A lower bound worked in full for OF at 1.9 Å, (5e, 4o)

The bond is stretched from 1.32 to 1.9 Å. H is the Coulomb Hamiltonian of 5 electrons in the 4 natural orbitals of a ²B₁ CASSCF/def2-TZVP solution, with 6 inner orbitals (4 a₁, 1 b₁, 1 b₂) kept full.

Orbitals (C2v labels; main atomic weights):
1 (b₂): π*; O 2p 59%, F 2p 41%
2 (a₁): σ; F 2p 53%, O 2p 47%
3 (b₁): O 2pπ
4 (a₁): σ*; O 2p 52%, F 2p 46%

With E_pq = Σ_σ a†_pσ a_qσ, and leaving out the constant energy of the nuclei and inner orbitals, H = Σ h_pq E_pq + ½ Σ (pq|rs)(E_pq E_rs − δ_qr E_ps). The integrals below, rounded to whole millihartrees (mEh), define this finite model, whose lower bounds say nothing about the continuum. Those not related to them by permutation symmetry are zero.
h₁₁ = −2754, h₂₂ = −2659, h₃₃ = −2761, h₄₄ = −2581, h₂₄ = −184
(11|11) = 571, (22|22) = 584, (33|33) = 834, (44|44) = 640, (11|22) = 522, (11|33) = 547, (11|44) = 551, (22|33) = 494, (22|44) = 604, (33|44) = 543
(12|12) = 20, (13|13) = 24, (14|14) = 24, (23|23) = 19, (24|24) = 297, (34|34) = 24
(11|24) = 19, (12|14) = 2, (22|24) = −46, (23|34) = 20, (24|33) = 234, (24|44) = −20

Enclose its lowest doublet energy E by a trial state and a certificate short enough to check.

Energy bounds are rounded outwards (lower ones down, upper ones up), and floors on eigenvalues and the certificate's constant are rounded down. Gaps come from the printed energies.

The determinant Φ with occupations |2210⟩ has E₀ = 2h₁₁ + 2h₂₂ + h₃₃ + (11|11) + (22|22) + 4(11|22) + 2(11|33) + 2(22|33) − 2(12|12) − (13|13) − (23|23) = −8345. These orthogonal functions have its spin:
E₄₂²Φ/2, with coupling to Φ (24|24) = 297, lies −2h₂₂ + 2h₄₄ − (22|22) + (44|44) − 4(11|22) + 4(11|44) − 2(22|33) + 2(33|44) + 2(12|12) − 2(14|14) + (23|23) − (34|34) = 413 above it
E₄₃E₃₂Φ, with squared norm 2 and coupling to Φ h₂₄ + 2(11|24) − (12|14) + (22|24) + (23|34) + (24|33) = 60
On Φ and these, H − E₀ has the lower triangle [0; 297, 413; 60, 26, 172]. The coefficients 1, −0.52, −0.1 give E ≤ −8345 − 204.7808/1.2904 ≤ −8503.69. Full CI, which is numerically exact, gives E ≤ −8510.581, so the correlation energy E₀ − E is 165.581 mEh.

On 5 electrons, H is a sum over pairs of K = (h + h′)/4 + v, where h and h′ act on the pair's two electrons and v is their repulsion. A doublet has on average 4 singlet and 6 triplet pairs. Each costs at least K's lowest eigenvalue for its spin (the D condition). The normalized pair 11 has 2×(−2754)/4 + 571 = −806.0, and 12 has (−2754 − 2659)/4 + 522 ± 20. Here are K's blocks, as rounded lower triangles, each with a floor on its eigenvalues that was proved by exact elimination.
Singlet 11, 22, 24, 33, 44: [−806.0; 20.0, −745.5; 2.8, −130.1, −409.0; 24.0, 19.0, 28.3, −546.5; 24.0, 297.0, −93.3, 24.0, −650.5] ≥ −1001.5
Singlet 12, 14: [−811.3; −25.0, −758.8] ≥ −821.3
Singlet 13: at least −807.8
Singlet 23, 34: [−842.0; 208.0, −768.5] ≥ −1016.5
Triplet 12, 14: [−851.3; −29.0, −806.8] ≥ −865.7
Triplet 13: at least −855.8
Triplet 23, 34: [−880.0; −168.0, −816.5] ≥ −1019.3
Triplet 24: −1003.0
So E ≥ −4×1016.5 − 6×1019.3 = −10181.8, a gap of 1009% of the correlation energy.

Holes give the Q condition. The full shell has the Fock elements F₁₁ = −2754 + 571 + 2×522 − 20 + 2×547 − 24 + 2×551 − 24 = 989, F₂₂ = −2659 + 584 + 2×522 − 20 + 2×494 − 19 + 2×604 − 297 = 829, F₃₃ = −2761 + 834 + 2×547 − 24 + 2×494 − 19 + 2×543 − 24 = 1174, F₄₄ = −2581 + 640 + 2×551 − 24 + 2×604 − 297 + 2×543 − 24 = 1110 and F₂₄ = 234, and the energy tr(h + F) = −6653. Its 3 holes have −F for h and the same repulsion, and form 1.5 singlet and 1.5 triplet pairs.
Singlet 11, 22, 24, 33, 44: [−418.0; 20.0, −245.0; 2.8, −230.5, −68.5; 24.0, 19.0, 28.3, −340.0; 24.0, 297.0, −193.7, 24.0, −470.0] ≥ −677.6
Singlet 12, 14: [−367.0; −96.0, −474.5] ≥ −530.8
Singlet 13: −510.5
Singlet 23, 34: [−488.5; 137.0, −575.0] ≥ −675.5
Triplet 12, 14: [−407.0; −100.0, −522.5] ≥ −580.3
Triplet 13: −558.5
Triplet 23, 34: [−526.5; −97.0, −623.0] ≥ −683.1
Triplet 24: −662.5
So E ≥ −6653 − 1.5×677.6 − 1.5×683.1 ≥ −8694.1, a gap of 111%.

Subtracting squares first does better. Let γ_pq = ⟨E_pq⟩ and Γ_pq,rs = Σ_στ ⟨a†_pσ a†_qτ a_sτ a_rσ⟩ = Γ_qp,sr = Γ_rs,pq in a real state, so that ⟨H⟩ = Σ h_pq γ_pq + ½ Σ (pr|qs) Γ_pq,rs. ‖B‖² is ⟨B†B⟩ summed over any spin components, P†_pq = a†_p↑a†_q↓ + a†_q↑a†_p↓ (one term if p = q), and σ_pq = a†_p σ a_q with Pauli's matrices.
s₁ = ‖E₂₄ + 0.75E₃₃ + 0.54E₄₂ − 0.76‖² = 0.5776 + 0.2916γ₂₂ − 0.5775γ₃₃ + γ₄₄ − 2.3408γ₂₄ + 1.2916Γ₂₄,₄₂ + 0.5625Γ₃₃,₃₃ + 1.08Γ₂₂,₄₄ + 2.31Γ₂₃,₄₃
s₂ = ‖P†₂₄ − 0.74P†₂₂ − 0.39P†₄₄‖² = 2.6997 − 1.5476γ₂₂ − 1.1521γ₄₄ + 2.26γ₂₄ + 0.2738Γ₂₂,₂₂ + Γ₂₄,₂₄ + Γ₂₄,₄₂ + 0.07605Γ₄₄,₄₄ − 1.48Γ₂₂,₂₄ + 0.2886Γ₂₂,₄₄ − 0.78Γ₂₄,₄₄
s₃ = ‖E₂₃ + 0.45E₄₃‖² = 1.2025γ₃₃ + Γ₂₃,₃₂ + 0.2025Γ₃₄,₄₃ + 0.9Γ₂₃,₃₄
s₄ = ‖P†₁₃‖² = 2 − γ₁₁ − γ₃₃ + Γ₁₃,₁₃ + Γ₁₃,₃₁
s₅ = ‖P†₂₂ + 0.86P†₁₁ + 0.63P†₄₄‖² = 2.1365 − 0.7396γ₁₁ − γ₂₂ − 0.3969γ₄₄ + 0.3698Γ₁₁,₁₁ + 0.5Γ₂₂,₂₂ + 0.19845Γ₄₄,₄₄ + 0.86Γ₁₁,₂₂ + 0.5418Γ₁₁,₄₄ + 0.63Γ₂₂,₄₄
s₆ = ‖P†₃₃ + 0.25P†₁₁‖² = 1.0625 − 0.0625γ₁₁ − γ₃₃ + 0.03125Γ₁₁,₁₁ + 0.5Γ₃₃,₃₃ + 0.25Γ₁₁,₃₃
s₇ = ‖E₁₂ − 0.37E₁₄ − 0.12E₂₁ − 0.02E₄₁‖² = 0.0148γ₁₁ + γ₂₂ + 0.1369γ₄₄ − 0.74γ₂₄ + 1.0144Γ₁₂,₂₁ + 0.1373Γ₁₄,₄₁ − 0.24Γ₁₁,₂₂ + 0.0488Γ₁₁,₂₄ + 0.0148Γ₁₁,₄₄ − 0.7352Γ₁₂,₄₁
s₈ = ‖E₁₄ + 0.38E₁₂ + 0.1E₄₁ + 0.02E₂₁‖² = 0.0104γ₁₁ + 0.1444γ₂₂ + γ₄₄ + 0.76γ₂₄ + 0.1448Γ₁₂,₂₁ + 1.01Γ₁₄,₄₁ + 0.0152Γ₁₁,₂₂ + 0.116Γ₁₁,₂₄ + 0.2Γ₁₁,₄₄ + 0.764Γ₁₂,₄₁
s₉ = ‖σ₂₄ − 0.54σ₄₂‖² = 0.8748γ₂₂ + 3γ₄₄ − 2.5832Γ₂₄,₂₄ − 1.2916Γ₂₄,₄₂ + 3.24Γ₂₂,₄₄

In ⟨H⟩ − 176s₁ − 85s₂ − 18.7s₃ − 28.8s₄ − 25s₅ − 84.2s₆ − 21s₇ − 26s₈ − 7.7s₉, these coefficients change:
constant: −0.5776×176 − 2.6997×85 − 2×28.8 − 2.1365×25 − 1.0625×84.2 ≥ −531.61
γ₁₁: −2754 + 28.8 + 0.7396×25 + 0.0625×84.2 − 0.0148×21 − 0.0104×26 ≈ −2702.03
γ₂₂: −2659 − 0.2916×176 + 1.5476×85 + 25 − 21 − 0.1444×26 − 0.8748×7.7 ≈ −2585.27
γ₃₃: −2761 + 0.5775×176 − 1.2025×18.7 + 28.8 + 84.2 ≈ −2568.85
γ₄₄: −2581 − 176 + 1.1521×85 + 0.3969×25 − 0.1369×21 − 26 − 3×7.7 ≈ −2701.12
γ₂₄: −368 + 2.3408×176 − 2.26×85 + 0.74×21 − 0.76×26 ≈ −152.34
Γ₁₁,₁₁: 285.5 − 0.3698×25 − 0.03125×84.2 ≈ 273.62
Γ₁₂,₂₁: 20 − 1.0144×21 − 0.1448×26 ≈ −5.07
Γ₁₃,₁₃: 547 − 28.8 = 518.2
Γ₁₃,₃₁: 24 − 28.8 = −4.8
Γ₁₄,₄₁: 24 − 0.1373×21 − 1.01×26 ≈ −5.14
Γ₂₂,₂₂: 292 − 0.2738×85 − 0.5×25 ≈ 256.23
Γ₂₃,₃₂: 19 − 18.7 = 0.3
Γ₂₄,₂₄: 604 − 85 + 2.5832×7.7 ≈ 538.89
Γ₂₄,₄₂: 297 − 1.2916×176 − 85 + 1.2916×7.7 ≈ −5.38
Γ₃₃,₃₃: 417 − 0.5625×176 − 0.5×84.2 = 275.9
Γ₃₄,₄₃: 24 − 0.2025×18.7 ≈ 20.21
Γ₄₄,₄₄: 320 − 0.07605×85 − 0.19845×25 ≈ 308.57
Γ₁₁,₂₂: 20 − 0.86×25 + 0.24×21 − 0.0152×26 ≈ 3.14
Γ₁₁,₂₄: 4 − 0.0488×21 − 0.116×26 ≈ −0.04
Γ₁₁,₃₃: 24 − 0.25×84.2 = 2.95
Γ₁₁,₄₄: 24 − 0.5418×25 − 0.0148×21 − 0.2×26 ≈ 4.94
Γ₁₂,₄₁: 4 + 0.7352×21 − 0.764×26 ≈ −0.42
Γ₂₂,₂₄: −92 + 1.48×85 = 33.8
Γ₂₂,₄₄: 297 − 1.08×176 − 0.2886×85 − 0.63×25 − 3.24×7.7 ≈ 41.69
Γ₂₃,₃₄: 40 − 0.9×18.7 = 23.17
Γ₂₃,₄₃: 468 − 2.31×176 = 61.44
Γ₂₄,₄₄: −40 + 0.78×85 = 26.3
Sharing each, unrounded, among its equal moments gives new integrals, and a new K.
Singlet 11, 22, 24, 33, 44: [−803.77; 3.14, −780.18; −0.03, −3.03, −788.08; 2.95, 19.00, 28.28, −732.62; 4.94, 41.69, −8.33, 24.00, −733.41] ≥ −805.16
Singlet 12, 14: [−804.89; −0.25, −804.93] ≥ −805.17
Singlet 13: at least −804.32
Singlet 23, 34: [−794.23; 23.26, −754.28] ≥ −804.92
Triplet 12, 14: [−794.76; 0.17, −794.64] ≥ −794.89
Triplet 13: at least −794.72
Triplet 23, 34: [−794.83; −0.09, −794.71] ≥ −794.88
Triplet 24: at least −777.34
So E ≥ −531.61 − 4×805.17 − 6×794.89 = −8521.63, a gap of 6.7%, and with the short trial state −8521.63 ≤ E ≤ −8503.69.

What each square buys, with the weights optimized afresh each time:
square | E ≥ with those up to it | E ≥ with all but it
s₁ | −8862 | −9168
s₂ | −8614.4 | −8777
s₃ | −8600.2 | −8565.5
s₄ | −8591.6 | −8563.2
s₅ | −8579.3 | −8552.7
s₆ | −8575.4 | −8579.3
s₇ | −8570.3 | −8563.9
s₈ | −8562.3 | −8570.0
s₉ | −8519.9 | −8562.3

A semidefinite program over all squares of aa, a†a† and a†a (DQG) certifies −8516.14 (a gap of 3.4%, in 0.02 s). Adding T1 and T2′, the sums of two squares of cubic operators whose three-electron terms cancel, gives −8510.582 (exact but for rounding).